A ground-state mean from energy bounds: the XY model on a triangle

Each site has a spin ½ with Pauli matrices X, Y, Z, and a string is a product of these. Enclose ⟨O⟩ in any ground state, for
  (a) H = −X₁X₂ − X₁X₃ − X₂X₃ − Y₁Y₂ − Y₁Y₃ − Y₂Y₃
    O = X₁X₂ + X₁X₃ + X₂X₃
  (b) H = −X₁X₂ − X₁X₃ − X₂X₃ − 4Y₁Y₂ − 4Y₁Y₃ − 4Y₂Y₃
    O = X₁X₂ + X₁X₃ + X₂X₃
  (c) H = −2X₁X₂ − X₁X₃ − X₂X₃ − 2Y₁Y₂ − 2Y₁Y₃ − 2Y₂Y₃
    O = Y₁Y₂ + Y₁Y₃ + Y₂Y₃

Bounds are rounded outwards (lower ones down, upper ones up). Percentages come from the rounded numbers as printed.

(a) For an upper bound, take the state (unnormalized, with Z = 1 on ↑):
  |↑↓↓⟩ + |↓↑↓⟩ + |↓↓↑⟩ on sites 1, 2 and 3, with ⟨X₁X₂⟩ = ⟨X₁X₃⟩ = ⟨Y₁Y₂⟩ = ⟨Y₁Y₃⟩ = ⟨X₂X₃⟩ = ⟨Y₂Y₃⟩ = 2/3
This gives ⟨H⟩ = −2/3 − 2/3 − 2/3 − 2/3 − 2/3 − 2/3 = −4.

If K = H + λO has ⟨K⟩ ≥ L in every state, then in a ground state λ⟨O⟩ is at least L minus the trial energy.

For λ = 1/2, K = −(1/2)X₁X₂ − (1/2)X₁X₃ − (1/2)X₂X₃ − Y₁Y₂ − Y₁Y₃ − Y₂Y₃. On any set of mutually anticommuting strings P, Σ⟨P⟩² ≤ 1, because the operator Σ⟨P⟩P has the mean Σ⟨P⟩² and squares to that same number. These inequalities can be added with weights. The weighted sets
  1 × {X₁X₃, Y₁Y₂}
  1 × {X₂X₃, Y₁Y₃}
  1 × {X₁X₂, Y₂Y₃}
add up to ⟨X₁X₂⟩² + ⟨X₁X₃⟩² + ⟨X₂X₃⟩² + ⟨Y₁Y₂⟩² + ⟨Y₁Y₃⟩² + ⟨Y₂Y₃⟩² ≤ 3. By Cauchy–Schwarz, with each squared coupling divided by its coefficient in that sum,
  ⟨K⟩² ≤ 3·((1/4)/1 + (1/4)/1 + (1/4)/1 + 1 + 1 + 1) = 45/4,
so ⟨O⟩ ≥ (−√(45/4) + 4)/(1/2) ≥ 1.291.

For λ = −1, K = −2X₁X₂ − 2X₁X₃ − 2X₂X₃ − Y₁Y₂ − Y₁Y₃ − Y₂Y₃. The weighted sets
  1 × {X₁X₃, Y₁Y₂}
  1 × {X₂X₃, Y₁Y₃}
  1 × {X₁X₂, Y₂Y₃}
add up to ⟨X₁X₂⟩² + ⟨X₁X₃⟩² + ⟨X₂X₃⟩² + ⟨Y₁Y₂⟩² + ⟨Y₁Y₃⟩² + ⟨Y₂Y₃⟩² ≤ 3. By Cauchy–Schwarz,
  ⟨K⟩² ≤ 3·(4 + 4 + 4 + 1 + 1 + 1) = 45,
so ⟨O⟩ ≤ (√45 − 4) ≤ 2.709.

Hence 1.291 ≤ ⟨O⟩ ≤ 2.709, which is 24% of [−3, 3]. Numerically (uncertified) ⟨O⟩ ≈ 2.000.

(b) For an upper bound, take the state:
  3|↑↑↑⟩ − 4|↑↓↓⟩ − 4|↓↑↓⟩ − 4|↓↓↑⟩ on sites 1, 2 and 3, with ⟨X₁X₂⟩ = ⟨X₁X₃⟩ = ⟨X₂X₃⟩ = 8/57, ⟨Y₁Y₂⟩ = ⟨Y₁Y₃⟩ = ⟨Y₂Y₃⟩ = 56/57
This gives ⟨H⟩ = −8/57 − 8/57 − 8/57 − 4·(56/57) − 4·(56/57) − 4·(56/57) = −232/19 ≤ −12.2105.

For λ = 1/2, K = −(1/2)X₁X₂ − (1/2)X₁X₃ − (1/2)X₂X₃ − 4Y₁Y₂ − 4Y₁Y₃ − 4Y₂Y₃. The weighted sets
  1 × {X₁X₃, Y₁Y₂}
  1 × {X₂X₃, Y₁Y₃}
  1 × {X₁X₂, Y₂Y₃}
add up to ⟨X₁X₂⟩² + ⟨X₁X₃⟩² + ⟨X₂X₃⟩² + ⟨Y₁Y₂⟩² + ⟨Y₁Y₃⟩² + ⟨Y₂Y₃⟩² ≤ 3. By Cauchy–Schwarz,
  ⟨K⟩² ≤ 3·((1/4)/1 + (1/4)/1 + (1/4)/1 + 16 + 16 + 16) = 585/4,
so ⟨O⟩ ≥ (−√(585/4) + 12.2105)/(1/2) ≥ 0.234.

For λ = −1, K = −2X₁X₂ − 2X₁X₃ − 2X₂X₃ − 4Y₁Y₂ − 4Y₁Y₃ − 4Y₂Y₃. The weighted sets
  1 × {X₁X₃, Y₁Y₂}
  1 × {X₂X₃, Y₁Y₃}
  1 × {X₁X₂, Y₂Y₃}
add up to ⟨X₁X₂⟩² + ⟨X₁X₃⟩² + ⟨X₂X₃⟩² + ⟨Y₁Y₂⟩² + ⟨Y₁Y₃⟩² + ⟨Y₂Y₃⟩² ≤ 3. By Cauchy–Schwarz,
  ⟨K⟩² ≤ 3·(4 + 4 + 4 + 16 + 16 + 16) = 180,
so ⟨O⟩ ≤ (√180 − 12.2105) ≤ 1.206.

Hence 0.234 ≤ ⟨O⟩ ≤ 1.206, which is 16% of [−3, 3]. Numerically ⟨O⟩ ≈ 0.445.

(c) For an upper bound, take the state:
  2|↑↑↑⟩ + |↑↑↓⟩ + |↑↓↑⟩ − 7|↑↓↓⟩ + |↓↑↑⟩ − 7|↓↑↓⟩ − 6|↓↓↑⟩ on sites 1, 2 and 3, with ⟨X₁X₂⟩ = 76/141, ⟨X₁X₃⟩ = ⟨X₂X₃⟩ = 58/141, ⟨Y₁Y₂⟩ = 124/141, ⟨Y₁Y₃⟩ = ⟨Y₂Y₃⟩ = 38/47
This gives ⟨H⟩ = −2·(76/141) − 58/141 − 58/141 − 2·(124/141) − 2·(38/47) − 2·(38/47) = −324/47 ≤ −6.8936.

For λ = 1, K = −2X₁X₂ − X₁X₃ − X₂X₃ − Y₁Y₂ − Y₁Y₃ − Y₂Y₃. The weighted sets
  3 × {X₁X₃, Y₁Y₂}
  1 × {X₂X₃, Y₁Y₂}
  2 × {X₁X₂, Y₁Y₃}
  2 × {X₂X₃, Y₁Y₃}
  4 × {X₁X₂, Y₂Y₃}
add up to 6⟨X₁X₂⟩² + 3⟨X₁X₃⟩² + 3⟨X₂X₃⟩² + 4⟨Y₁Y₂⟩² + 4⟨Y₁Y₃⟩² + 4⟨Y₂Y₃⟩² ≤ 12. By Cauchy–Schwarz,
  ⟨K⟩² ≤ 12·(4/6 + 1/3 + 1/3 + 1/4 + 1/4 + 1/4) = 25,
so ⟨O⟩ ≥ (−√25 + 6.8936) ≥ 1.893.

For λ = −3, K = −2X₁X₂ − X₁X₃ − X₂X₃ − 5Y₁Y₂ − 5Y₁Y₃ − 5Y₂Y₃. The weighted sets
  3 × {X₁X₃, Y₁Y₂}
  1 × {X₂X₃, Y₁Y₂}
  2 × {X₁X₂, Y₁Y₃}
  2 × {X₂X₃, Y₁Y₃}
  4 × {X₁X₂, Y₂Y₃}
add up to 6⟨X₁X₂⟩² + 3⟨X₁X₃⟩² + 3⟨X₂X₃⟩² + 4⟨Y₁Y₂⟩² + 4⟨Y₁Y₃⟩² + 4⟨Y₂Y₃⟩² ≤ 12. By Cauchy–Schwarz,
  ⟨K⟩² ≤ 12·(4/6 + 1/3 + 1/3 + 25/4 + 25/4 + 25/4) = 241,
so ⟨O⟩ ≤ (√241 − 6.8936)/3 ≤ 2.877.

Hence 1.893 ≤ ⟨O⟩ ≤ 2.877, which is 16% of [−3, 3]. Numerically ⟨O⟩ ≈ 2.515.